The equation of state of the extended Hubbard model on the Shastry–Sutherland lattice

Spin-½ electrons move on an infinite two-dimensional lattice with sites A, B, C and D in each cell. Each cell's bonds, with the far end's cell offset in brackets, are of two types:
  α (sides): A–B, A–C, B–D, C–D, B–A(1,0), D–C(1,0), C–A(0,1), D–B(0,1), with t = 1
  β (dimers): A–D, B–C(1,−1), with t = 2
Each site has five bonds.

  H = Σ_bonds [−t T_ij + V n_i n_j] + Σ_sites U d_i,

with T_ij = Σ_σ (c†_iσ c_jσ + h.c.), n_i = n_i↑ + n_i↓ and d_i = n_i↑ n_i↓. Here V = 3 and U = 16. Let e(n) be the ground-state energy per site at n electrons per site. What do bounds on it prove about the chemical potential, the charge gap at n = 1/2 and phase separation?

Bounds are rounded outwards (lower ones down, upper ones up), and the lines' intercepts down; a tiny safety margin can shift even round values. Percentages come from the printed numbers.

Lower bounds come from Anderson's argument. In a symmetry-averaged state equivalent terms have equal means, so one cell of H − μ Σ n_i has the same mean as any cluster operator h with the same total coefficient for each type of term. That mean is at least the lowest level of h over all particle numbers. All sites are equivalent. The coefficients are optimized on the sites A00 B00 C00 D00, and then on B01 C10 A11 B11 C11 D11 B12 C21, there with T_ij and S_i·S_j allowed on further pairs (S_i the spin at i), in 5 s a point. Sites are named by position, so B10 is site B of cell (1,0). Upper bounds are from mean-field states or strips in matrix-product states of bond dimension up to 64. The gap between the two is given relative to the energy that the upper bound gains over uncorrelated sites, filled at random so as to minimize just the on-site terms.

At n = 1/2, with sites numbered from 1 as listed, the coefficients on four sites, at μ = 4.99, round to
  h = −8(T_12 + T_13 + T_24 + T_34)/4 − 4 T_14 + 50.49(d_1 + d_4)/2 + 13.51(d_2 + d_3)/2 + 24(n_1 n_2 + n_1 n_3 + n_2 n_4 + n_3 n_4)/4 + 6 n_1 n_4 − 11.03(n_1 + n_4)/2 − 8.93(n_2 + n_3)/2.
With 0, 1, 2, … electrons the lowest levels are about 0.00, −11.72, −15.373, −12.88, −8.15, 9.00, 35.56, 84.35, 144.08. The proved minimum gives e ≥ [−15.3731 + 4.99 × 2]/4 ≥ −1.349.

The table's other lower bounds, including all those on 8 sites, come from separate certificates that are not shown. Unless stated otherwise, what follows uses the better lower bound in each row. Each certificate holds at every density, as a line of slope μ below e(n).
n | lower bound, 4 sites | lower bound, 8 sites | upper bound | uncorrelated sites | gap | the better bound's line
1/4 | −1.501 | −1.162 | −0.803 | 0.469 | 28% | −0.562 − 2.403n
1/2 | −1.349 | −0.428 | 0.076 | 1.875 | 28% | −3.734 + 6.612n
3/4 | 1.441 | 2.135 | 2.637 | 4.219 | 32% | −8.543 + 14.237n
1 | 6.439 | 6.703 | 6.808 | 7.500 | 15% | −17.611 + 24.314n
5/4 | 13.550 | 13.961 | 14.270 | 15.719 | 21% | −27.226 + 32.949n
3/2 | 22.761 | 23.064 | 23.311 | 24.875 | 16% | −36.612 + 39.784n
7/4 | 33.749 | 33.841 | 33.940 | 34.969 | 9.6% | −47.403 + 46.425n
Exactly, e(0) = 0 and e(2) = 46.

Since e is convex, its slopes on either side of n lie between those of any chords to a lower and a higher density. The best chords give:
  n = 1/4: μ ≥ (−1.162 − 0)/0.25 ≥ −4.65 and μ ≤ (0.076 + 1.162)/0.25 ≤ 4.96
  n = 1/2: μ ≥ (−0.428 + 0.803)/0.25 ≥ 1.50 and μ ≤ (2.637 + 0.428)/0.25 ≤ 12.26
  n = 3/4: μ ≥ (2.135 − 0.076)/0.25 ≥ 8.23 and μ ≤ (6.808 − 2.135)/0.25 ≤ 18.70
  n = 1: μ ≥ (6.703 − 2.637)/0.25 ≥ 16.26 and μ ≤ (14.270 − 6.703)/0.25 ≤ 30.27
  n = 5/4: μ ≥ (13.961 − 6.808)/0.25 ≥ 28.61 and μ ≤ (23.311 − 13.961)/0.25 ≤ 37.40
  n = 3/2: μ ≥ (23.064 − 14.270)/0.25 ≥ 35.17 and μ ≤ (33.940 − 23.064)/0.25 ≤ 43.51
  n = 7/4: μ ≥ (33.841 − 23.311)/0.25 ≥ 42.12 and μ ≤ (46 − 33.841)/0.25 ≤ 48.64
The charge gap at n = 1/2, the jump of the slope, is at most 12.26 − 1.50 = 10.76. Chords cannot show that it is positive.

If two densities coexist, e is linear between them. That rules out these pairs, and any that enclose them:
  0 and 1/2: mixed with weights 1/2 and 1/2, they have energy at least −0.214, but e(1/4) ≤ −0.803;
  1/4 and 3/4: mixed with weights 1/2 and 1/2, they have energy at least 0.486, but e(1/2) ≤ 0.076;
  1/2 and 1: mixed with weights 1/2 and 1/2, they have energy at least 3.137, but e(3/4) ≤ 2.637;
  3/4 and 5/4: mixed with weights 1/2 and 1/2, they have energy at least 8.048, but e(1) ≤ 6.808;
  1 and 3/2: mixed with weights 1/2 and 1/2, they have energy at least 14.883, but e(5/4) ≤ 14.270;
  5/4 and 7/4: mixed with weights 1/2 and 1/2, they have energy at least 23.901, but e(3/2) ≤ 23.311;
  3/2 and 2: mixed with weights 1/2 and 1/2, they have energy at least 34.532, but e(7/4) ≤ 33.940.

At a given μ the density minimizes e − μn. A line a + sn and a trial value Φ of e − μn then require a + (s − μ)n ≤ Φ.
  At μ = 7.5 the state with n = 1/2 reaches −3.674, so n ≥ (−3.674 + 0.562)/(−2.403 − 7.5) ≥ 0.31 and n ≤ (−3.674 + 8.543)/(14.237 − 7.5) ≤ 0.73.
  At μ = 17 the state with n = 1 reaches −10.192, so n ≥ (−10.192 + 3.734)/(6.612 − 17) ≥ 0.62 and n ≤ (−10.192 + 17.611)/(24.314 − 17) ≤ 1.02.
  At μ = 27 the state with n = 1 reaches −20.192, so n ≥ (−20.192 + 17.611)/(24.314 − 27) ≥ 0.96 and n ≤ (−20.192 + 27.226)/(32.949 − 27) ≤ 1.19.
  At μ = 36.5 the state with n = 3/2 reaches −31.439, so n ≥ (−31.439 + 27.226)/(32.949 − 36.5) ≥ 1.18 and n ≤ (−31.439 + 36.612)/(39.784 − 36.5) ≤ 1.58.